Closed-walk bounds for the Γ-matrix Kitaev model on a planar tiling (3³.4; 3.4.9.4; 3.9.4.9), K = (3, 3, 1, 3)

Spins 3/2, each with five anticommuting Hermitian matrices Γ that square to 1, sit on an infinite planar tiling with the polygons (3³.4; 3.4.9.4; 3.9.4.9) around its vertices. Its 2D cell has nine sites (A1 to A3, B1 to B3, C1 to C3), and A2(0,−1) is A2 shifted by (0,−1) cells. Each cell's 18 bonds form four symmetry classes:
class 1, K₁ = 3: A1–B1, A1–B2, A2–B1, A2–B3, A3–B2, A3–B3 (making hexagons)
class 2, K₂ = 3: B1–C1, B1–C2, B2–C1, B2–C3, B3–C2, B3–C3 (making hexagons)
class 3, K₃ = 1: A1–A2(0,−1), A1–A3(1,−1), A2–A3(1,0) (making triangles)
class 4, K₄ = 3: C1–C2, C1–C3, C2–C3 (making triangles)
A site uses a different Γ for each of its bonds in H = Σ K ΓᵢΓⱼ. Bound the ground-state energy per site, e, without assuming a flux sector.

Bounds are rounded outwards (lower ones down, upper ones up), and any percentage after “over” down. Gaps come from the printed bounds.

Kitaev's mapping turns H into free Majorana fermions with conserved bond signs uᵢⱼ = −uⱼᵢ = ±1. For the best signs, e = −⟨|ε|⟩/2, averaged over the eigenvalues ε of Mᵢⱼ = iKuᵢⱼ. Row sums show |ε| ≤ 12. The moments μₙ = ⟨εⁿ⟩ count closed walks, and odd loops cancel against their reverses. Let w₁, w₂ be the mean product of iu around these loops, from −1 (π flux) to 1:
w₁: A1–B1–C1–B2, three squares a cell
w₂: B2–C1–C2–C3, three squares a cell
With ΣK² = 20 at A1, 36 at B1 and 36 at C1,
  μ₂ = 92/3
  μ₄ = 1724 + 216w₁ + 216w₂
  μ₆ = 113946 + 29808w₁ + 32076w₂ + 16524v
where −1 ≤ v ≤ 1 averages the 17 further loops a cell that 6 steps can trace.

Cauchy–Schwarz gives e ≥ −√μ₂/2 ≥ −2.7689. An even polynomial that touches t = |ε| from above at 4 and 8 uses more:
  180224 + 19200t² − 192t⁴ + t⁶ − 110592t = (t − 4)²(t − 8)²(176 + 24t + t²) ≥ 0.
Averaging gives 110592⟨|ε|⟩ ≤ 551962 − 11664w₁ − 9396w₂ + 16524v, which is at most 589546, at w₁ = −1, w₂ = −1 and v = 1. So e ≥ −294773/110592 > −2.6655.

For a trial sector, take u = 1 along each bond as listed, but −1 on A3–B2, B1–C1, B3–C2, A2(0,1)–B3(0,1), B1(0,1)–C1(0,1) and B3(0,1)–C3(0,1), repeated by (1,0) and (1,−2). Then w₁ = −1 and w₂ = −1, and this sector has μ₄ = 1292 and μ₆ = 60810. Hölder's inequality gives e ≤ −√(μ₂³/μ₄)/2 ≤ −2.3623, and polynomials under |ε| of degree 8, 12 and 60 give −2.4940, −2.5337 and −2.5622. An uncertified band sum is −2.5622.

Any even polynomial above |ε| on [0, 12] bounds e from below once every loop is given its worst flux. A linear program picks one of each degree, and Sturm's theorem checks it. The last two columns describe the uncertified optimum, and like the gap they use the loop relations.
degree | loop types | e ≥ | with loop relations | relative gap to −2.5622 | touches at t | w₁, w₂
2 | 0 | −2.7689 | −2.7689 | 8.1% | 5.5 | –
4 | 2 | −2.7151 | −2.7151 | 6.0% | 5.2, 12.0 | −1, −1
6 | 8 | −2.6629 | −2.6171 | 2.1% | 3.4, 7.0 | −0.99, −0.99
8 | 13 | −2.6629 | −2.6098 | 1.9% | 3.2, 6.9, 12.0 | −1, −1
10 | 18 | −2.6629 | −2.5867 | 0.96% | 2.4, 6.0, 7.9 | −0.97, −0.98
12 | 45 | −2.6604 | −2.5832 | 0.82% | 2.1, 5.7, 7.6, 12.0 | −0.99, −0.99
14 | 241 | −2.6590 | −2.5781 | 0.62% | 1.9, 5.2, 7.1, 8.3 | −0.99, −0.99
The 8625 loop relations at degree 14 are among the linear inequalities that follow when two loops' signs fix that of a third.

The best lower bound is the table's entry for degree 14 with loop relations, from a separate polynomial that isn't printed. So −2.5781 ≤ e ≤ −2.5622. At degree 14 with the loop relations, w₁ ≥ −0.79 would force e ≥ −2.5620, so over 89% of those squares have π flux; and w₂ ≥ −0.8 would force e ≥ −2.5619, so over 90% of those squares have π flux.